Relaxation rate of a facilitated spin chain

In equilibrium the sites of an infinite chain independently hold 0 or 1, with probabilities 1/3 and 2/3. Site i is redrawn at rate 1 if at least one of the sets {i − 1, i + 1}, {i + 1, i + 2} and {i + 1, i + 3} holds only 1's, and is frozen otherwise. Bound the generator's gap Δ.

All bounds are rounded outwards (lower ones down, upper ones up). The percentage width comes from the printed bounds, as does the percentage after “at least”, which is rounded down.

Minus the generator is H = Σhᵢ, where hᵢ = g(1 − average over site i), and the rate g depends on the context, which is written with a dot for that site. A site with 111 on its right is always mobile, so that string can spread to free any site, and only constants are invariant.

On 2 free sites (in parentheses) between fixed ones, the nonzero blocks of H are
0(00,01,10,11)101 (and 5 more with this spectrum): [[2,−2,0,0], [−1,3,0,−2], [0,0,2,−2], [0,−1,−1,2]]/3, characteristic polynomial x(x − 1)(3x² − 6x + 2), eigenvalues 0, (3 − √3)/3, 1, (3 + √3)/3
0(01,11)010 (and 5 more with this spectrum): [[2,−2], [−1,1]]/3, eigenvalues 0, 1
0(01,10,11)100 (and 1 more with this spectrum): [[2,0,−2], [0,2,−2], [−1,−1,2]]/3, eigenvalues 0, 2/3, 4/3

On 3 free sites, the slowest blocks of H are
0(000,001,010,011,100,101,110,111)101 (and 5 more with this spectrum): [[2,−2,0,0,0,0,0,0], [−1,3,0,−2,0,0,0,0], [0,0,4,−2,0,0,−2,0], [0,−1,−1,4,0,0,0,−2], [0,0,0,0,2,−2,0,0], [0,0,0,0,−1,3,0,−2], [0,0,−1,0,0,0,3,−2], [0,0,0,−1,0,−1,−1,3]]/3, characteristic polynomial x(x − 1)²(3x² − 6x + 2)(9x³ − 36x² + 39x − 8), eigenvalues 0, 0.266, (3 − √3)/3, 1 (×2), 1.48, …
0(001,011,101,111)010 (and 3 more with this spectrum): [[2,−2,0,0], [−1,3,0,−2], [0,0,2,−2], [0,−1,−1,2]]/3, characteristic polynomial x(x − 1)(3x² − 6x + 2), eigenvalues 0, (3 − √3)/3, 1, (3 + √3)/3
0(001,010,011,101,110,111)100 (and 1 more with this spectrum): [[2,0,−2,0,0,0], [0,4,−2,0,−2,0], [−1,−1,4,0,0,−2], [0,0,0,2,0,−2], [0,−1,0,0,3,−2], [0,0,−1,−1,−1,3]]/3, characteristic polynomial x(3x − 2)(3x − 4)²(3x² − 8x + 3), eigenvalues 0, (4 − √7)/3, 2/3, 4/3 (×2), (4 + √7)/3

Upper bounds. A test function Σₓe^(ikx)uₓ gives Δ ≤ f/S, its Dirichlet form over its variance, per site. Below, [w] is 1 where the string w occurs and 0 elsewhere. For u = [000000] at k = 0, f sums probability × rate × |change|² over one direction of each move that contributes: 00000(1→0)101 8/19683 × 1/3 × 1; 00000(1→0)11 8/6561 × 1/3 × 1. S is the Fourier sum of the covariances at all distances, and both come from unrounded values. The best few distinct bounds from each length of string, with k the best multiple of π/2 or π/3 for each u:
u | mean | covariance at distance 0, 1, … | k | S | f | Δ ≤
[0] | 1/3 | 2/9 | 0 | 2/9 | 104/729 | 52/81
[00] | 1/9 | 8/81, 2/81 | 0 | 4/27 | 32/729 | 8/27
[10] | 2/9 | 14/81, −4/81 | π | 22/81 | 8/81 | 4/11
[000] | 1/27 | 26/729, 8/729, 2/729 | 0 | 46/729 | 32/2187 | 16/69
[100] | 2/27 | 50/729, −4/729, −4/729 | π/2 | 58/729 | 64/2187 | 32/87
[0000] | 1/81 | 80/6561, 26/6561, 8/6561, 2/6561 | 0 | 152/6561 | 32/6561 | 4/19
[00000] | 1/243 | 242/59049, 80/59049, 26/59049, 8/59049, … | 0 | 158/19683 | 32/19683 | 16/79
[000000] | 1/729 | 0.00137, 0.000455, 80/531441, 26/531441, … | 0 | 1444/531441 | 32/59049 | 72/361
Optimizing u on 2, 3, 7, 9 sites (2, 4, 64, 256 parameters, 0.3 s) gives Δ ≤ 8/27, 0.215, 0.131, 0.117 at k = 0.

Lower bounds. Let εₘ be the least nonzero level of m consecutive terms with the worst fixed boundary. Terms more than 3 apart commute, so their products are ≥ 0, and ‖h‖ ≤ 1. Squaring the block and adding its translates, as Knabe did, then gives Δ ≥ (mεₘ − 3²)/(m − 3), which no length below makes positive. More flexibly, a semidefinite program makes Σᵢⱼhᵢhⱼ/(m − |i − j|) − γΣhᵢ/m + Y⊗1 − 1⊗Y ≥ 0 on the block, where Y acts on the excited states of m − 1 terms, within each class of strings that they connect. Over all translates Y cancels and only distant products are missing, so H² ≥ γH and Δ ≥ γ.
m | largest matrix | εₘ ≥ | that boundary | unknowns in Y | γ | seconds
4 | 16 | 0.2066 | 0…101 | 238 | fails (≈ −0.033) | 0.09
5 | 32 | 0.1742 | 0…101 | 1053 | 0.0501 | 0.9
6 | 64 | 0.1532 | 0…101 | 4429 | 0.0655 | 28
7 | 128 | 0.1391 | 0…101 | – | not run | 0.1
8 | 256 | 0.1292 | 0…101 | – | not run | 0.4

What mattered at m = 5. Each version of that inequality is limited by a worst block state (uncertified), whose products at distance 0, 1, … add up to about the best γ, in units of its energy. With Y = 0 it has 24, 17, 4, 36, 19% of its energy on successive terms (averaged over degenerate states), whereas Y forces equal shares.
version | % of its energy in the leading contexts | products by distance | γ
Y = 0 | 0·111: 46, 0·101: 27, 0·110: 23, 1·111: 3, the rest: 1 | 1.000, −0.567, 0.071, −0.749, 0.034 | none
no products beyond distance 3 | 0·111: 47, 0·101: 30, 0·110: 18, 1·111: 3, the rest: 2 | 1.000, −0.655, 0.028, −0.385 | none
full | 0·111: 50, 0·101: 29, 0·110: 19, 1·111: 1, the rest: 1 | 1.0000, −0.6732, 0.0131, −0.3115, 0.0218 | 0.0501

So 0.0655 ≤ Δ ≤ 0.117, a width of 44% of the upper bound. The level ε₈ exceeds Δ by at least 10%.